Interstitial ordering on the hexagonal lattice of chains, with V₁, V₂, V₄ and V₅

The infinite hexagonal lattice of chains consists of the integer points (x, y, z), with metric R² = 3x² + 3xy + 3y² + 2z². Each site has an occupation n = 0 or 1, and H = Σ V nᵢnⱼ, counting each pair once, with couplings labelled by symmetry class. The particles model guest atoms in the octahedral holes of an hcp metal, ignoring any lower symmetry of the host.

class | R² | example | pairs per site
1 | 2 | (0,0,0) to (0,0,1) | 1
2 | 3 | (0,0,0) to (1,0,0) | 3
4 | 8 | (0,0,0) to (0,0,2) | 1
5 | 9 | (0,0,0) to (1,1,0) | 3

Bound the least energy per site E₀ at each filling θ from 0 to 1/2, for (V₁, V₂, V₄, V₅) = (−20, 14, 1, 2), (3, 1, −1, −1), (6, 5, 2, 3), (−6, 2, 4, 3), (6, 5, 4, 6) and (4, 2, −2, 1).

With spatial averages θ = ⟨n⟩ and P = ⟨nᵢnⱼ⟩, the energy per site is E = V₁P₁ + 3V₂P₂ + V₄P₄ + 3V₅P₅. An inequality that holds in every state of a small cluster can be averaged over all the cluster's symmetry images. That makes it a linear constraint on these moments in any configuration, periodic or not. Below, a, b, c, … are the values on a cluster's sites, in order, and brackets give the classes of their pairs. Coexisting domains of two structures attain the chord between their points (θ, E). Kanamori's method proves a chord to be E₀ by writing E minus the chord as a sum of nonnegative terms.

For (−20, 14, 1, 2), E = −20P₁ + 42P₂ + P₄ + 6P₅. A search of periodic cells suggests these structures, with moments (θ, P₁, P₂, P₄, P₅):
I: the empty lattice; (0, 0, 0, 0, 0); E = 0
II: particles only at (0,0,0), with periods (0,0,1), (2,0,0), (0,2,0) (4-site cell); (1/4, 1/4, 0, 1/4, 0); E = −19/4
III: particles only where x − y ≡ 0 mod 3 (3-site cell); (1/3, 1/3, 0, 1/3, 1/3); E = −13/3
IV: particles only where y ≡ 0 mod 2 (2-site cell); (1/2, 1/2, 1/6, 1/2, 1/6); E = −3/2

On the pair a (0,0,0), b (0,0,2) [in class 4], L₁ = ⟨b(1−a)⟩ = θ − P₄ ≥ 0.
On the straight row a (0,0,0), b (0,0,1), c (0,0,2) [ab, bc in class 1; ac in 4], the integer N = a−b+c has ⟨N⟩ = θ and ⟨N²⟩ = 3θ − 4P₁ + 2P₄, so N(N−1) ≥ 0 gives L₂ = θ − 2P₁ + P₄ ≥ 0.
Chord I–II is exact, as E + 19θ = 9L₁ + 10L₂ + 42P₂ + 6P₅ ≥ 0.
On the rhombus a (0,0,0), b (1,0,0), c (0,1,0), d (1,1,0) [ab, ac, bc, bd, cd in 2; ad in 5], N = a+b+c+d has ⟨N⟩ = 4θ and ⟨N²⟩ = 4θ + 10P₂ + 2P₅, so (N−1)(N−2) ≥ 0 gives L₃ = 1 − 4θ + 5P₂ + P₅ ≥ 0.
Chord II–III is exact, as E − (5θ − 6) = 9L₁ + 10L₂ + 6L₃ + 12P₂ ≥ 0.
On (0,0,0), (1,0,0), (0,1,0) [all pairs in class 2], (a+b+c−1)(a+b+c−2) ≥ 0 gives L₄ = 1 − 3θ + 3P₂ ≥ 0.
Chord III–IV is exact, as E − (17θ − 10) = 9L₁ + 10L₂ + 6L₃ + 4L₄ ≥ 0.

So at chemical potential μ the ground state has θ = 1/4 for −19 < μ < 5 and θ = 1/3 for 5 < μ < 17. A linear program at fixed θ also bounds E₀, starting from the range that the one-site moment leaves each term alone (Fréchet's inequalities). The table gives its bound at the θ of II, III and IV as larger clusters are admitted, and the worst gap there, relative to the 35/4 by which IV beats a random arrangement with the same θ, which has E = 29/4.

θ | 1/4 | 1/3 | 1/2 | gap
each term alone (Fréchet) | −5 | −20/3 | −10 | 97%
plus L on ≤ 3 sites | −19/4 | −19/3 | −5/2 | 23%
plus L on ≤ 4 sites | −19/4 | −13/3 | −3/2 | 0

For (3, 1, −1, −1), E = 3P₁ + 3P₂ − P₄ − 3P₅. The candidates are:
I: θ = 0, E = 0
V: particles only where 2x − 2y + 3z ≡ 0, 1 mod 6 (6-site cell); (1/3, 0, 0, 1/3, 1/3); E = −4/3
VI: particles only where 2x − 2y + 3z ≡ 0, 1, 2 mod 6 (6-site cell); (1/2, 0, 1/6, 1/2, 1/2); E = −3/2

On (0,0,0), (1,1,0) [in class 5], L₅ = ⟨b(1−a)⟩ = θ − P₅ ≥ 0.
Chord I–V is exact, as E + 4θ = L₁ + 3L₅ + 3P₁ + 3P₂ ≥ 0.
Chord V–VI is exact, as E − (−θ − 1) = L₁ + L₄ + 3L₅ + 3P₁ ≥ 0.
So θ = 1/3 for −4 < μ < −1. At θ = 1/2 the linear program's bound, with Fréchet's inequalities always kept, drops from −3/2 to −17/10 without L₄. No other single L matters there.

For (6, 5, 2, 3), E = 6P₁ + 15P₂ + 2P₄ + 9P₅. The candidates are:
I: θ = 0, E = 0
VII: particles only at (0,0,0), (1,1,1), with periods (1,0,2), (−1,0,2), (0,2,0) (8-site cell); (1/4, 0, 0, 0, 0); E = 0
VIII: particles only at (0,0,0), (1,0,0), (1,1,1), (0,1,2), with periods (2,0,0), (0,2,0), (0,0,3) (12-site cell); (1/3, 0, 1/18, 0, 1/18); E = 4/3
IX: particles only where y + z ≡ 0 mod 2 (2-site cell); (1/2, 0, 1/6, 1/2, 1/6); E = 5

Chord I–VII is exact, as E = 6P₁ + 15P₂ + 2P₄ + 9P₅ ≥ 0.
On the centred triangle a (1,−1,0), b (−1,0,0), c (0,0,0), d (0,1,0) [ac, bc, cd in 2; ab, ad, bd in 5], N = a+b+c+d has ⟨N⟩ = 4θ and ⟨N²⟩ = 4θ + 6P₂ + 6P₅, so (N−1)(N−2) ≥ 0 gives L₆ = 1 − 4θ + 3P₂ + 3P₅ ≥ 0.
Chord VII–VIII is exact, as E − (16θ − 4) = (3/2)L₃ + (5/2)L₆ + 6P₁ + 2P₄ ≥ 0.
On the sites of L₂, (a+b+c−1)(a+b+c−2) ≥ 0 gives L₇ = 1 − 3θ + 2P₁ + P₄ ≥ 0.
Chord VIII–IX is exact, as E − (22θ − 6) = (3/2)L₃ + (5/2)L₆ + 2L₇ + 2P₁ ≥ 0.
So θ = 1/4 for 0 < μ < 16 and θ = 1/3 for 16 < μ < 22. At θ = 1/2 the linear program's bound drops from 5 to 4 without L₆ and 4 without L₇. No other single L matters there.

For (−6, 2, 4, 3), E = −6P₁ + 6P₂ + 4P₄ + 9P₅. The candidates are:
I: θ = 0, E = 0
X: particles only at (0,0,0), (1,0,1), with periods (1,0,2), (−1,0,2), (0,2,0) (8-site cell); (1/4, 1/8, 0, 0, 0); E = −3/4
XI: particles only where 2y − z ≡ 0, 1 mod 6 (6-site cell); (1/3, 1/6, 1/9, 0, 0); E = −1/3
XII: particles only where 2y + z ≡ 0, 1 mod 4 (4-site cell); (1/2, 1/4, 1/6, 0, 1/6); E = 1

Chord I–X is exact, as E + 3θ = 3L₂ + 6P₂ + P₄ + 9P₅ ≥ 0.
Chord X–XI is exact, as E − (5θ − 2) = 3L₂ + 2L₆ + P₄ + 3P₅ ≥ 0.
On (2,0,0), (0,1,0), (1,2,0) [all pairs in class 5], (a+b+c−1)(a+b+c−2) ≥ 0 gives L₈ = 1 − 3θ + 3P₅ ≥ 0.
Chord XI–XII is exact, as E − (8θ − 3) = 3L₂ + 2L₆ + L₈ + P₄ ≥ 0.
So θ = 1/4 for −3 < μ < 5 and θ = 1/3 for 5 < μ < 8. At θ = 1/2 the linear program's bound drops from 1 to −1/2 without L₂ and 1/2 without L₈. No other single L matters there.

For (6, 5, 4, 6), E = 6P₁ + 15P₂ + 4P₄ + 18P₅. The candidates are:
I: θ = 0, E = 0
VII: θ = 1/4, E = 0
XIII: particles only where y − z ≡ 0 mod 3 (3-site cell); (1/3, 0, 1/9, 0, 0); E = 5/3
XII: θ = 1/2, E = 7

Chord I–VII is exact, as E = 6P₁ + 15P₂ + 4P₄ + 18P₅ ≥ 0.
Chord VII–XIII is exact, as E − (20θ − 5) = 5L₆ + 6P₁ + 4P₄ + 3P₅ ≥ 0.
Chord XIII–XII is exact, as E − (32θ − 9) = 5L₆ + 3L₇ + L₈ + P₄ ≥ 0.
So θ = 1/4 for 0 < μ < 20 and θ = 1/3 for 20 < μ < 32. At θ = 1/2 the linear program's bound drops from 7 to 11/2 without L₇ and 13/2 without L₈. No other single L matters there.

For (4, 2, −2, 1), E = 4P₁ + 6P₂ − 2P₄ + 3P₅. The candidates are:
I: θ = 0, E = 0
XIV: particles only at (0,0,0), with periods (1,0,1), (1,0,−1), (−1,2,1) (4-site cell); (1/4, 0, 0, 1/4, 0); E = −1/2
IX: θ = 1/2, E = 1/2

Chord I–XIV is exact, as E + 2θ = 2L₁ + 4P₁ + 6P₂ + 3P₅ ≥ 0.
Chord XIV–IX is exact, as E − (4θ − 3/2) = 2L₁ + (3/4)L₃ + (3/4)L₆ + 4P₁ ≥ 0.
So θ = 1/4 for −2 < μ < 4.

The searches whose results were kept took 0.02 s, with candidate clusters and inequalities already listed.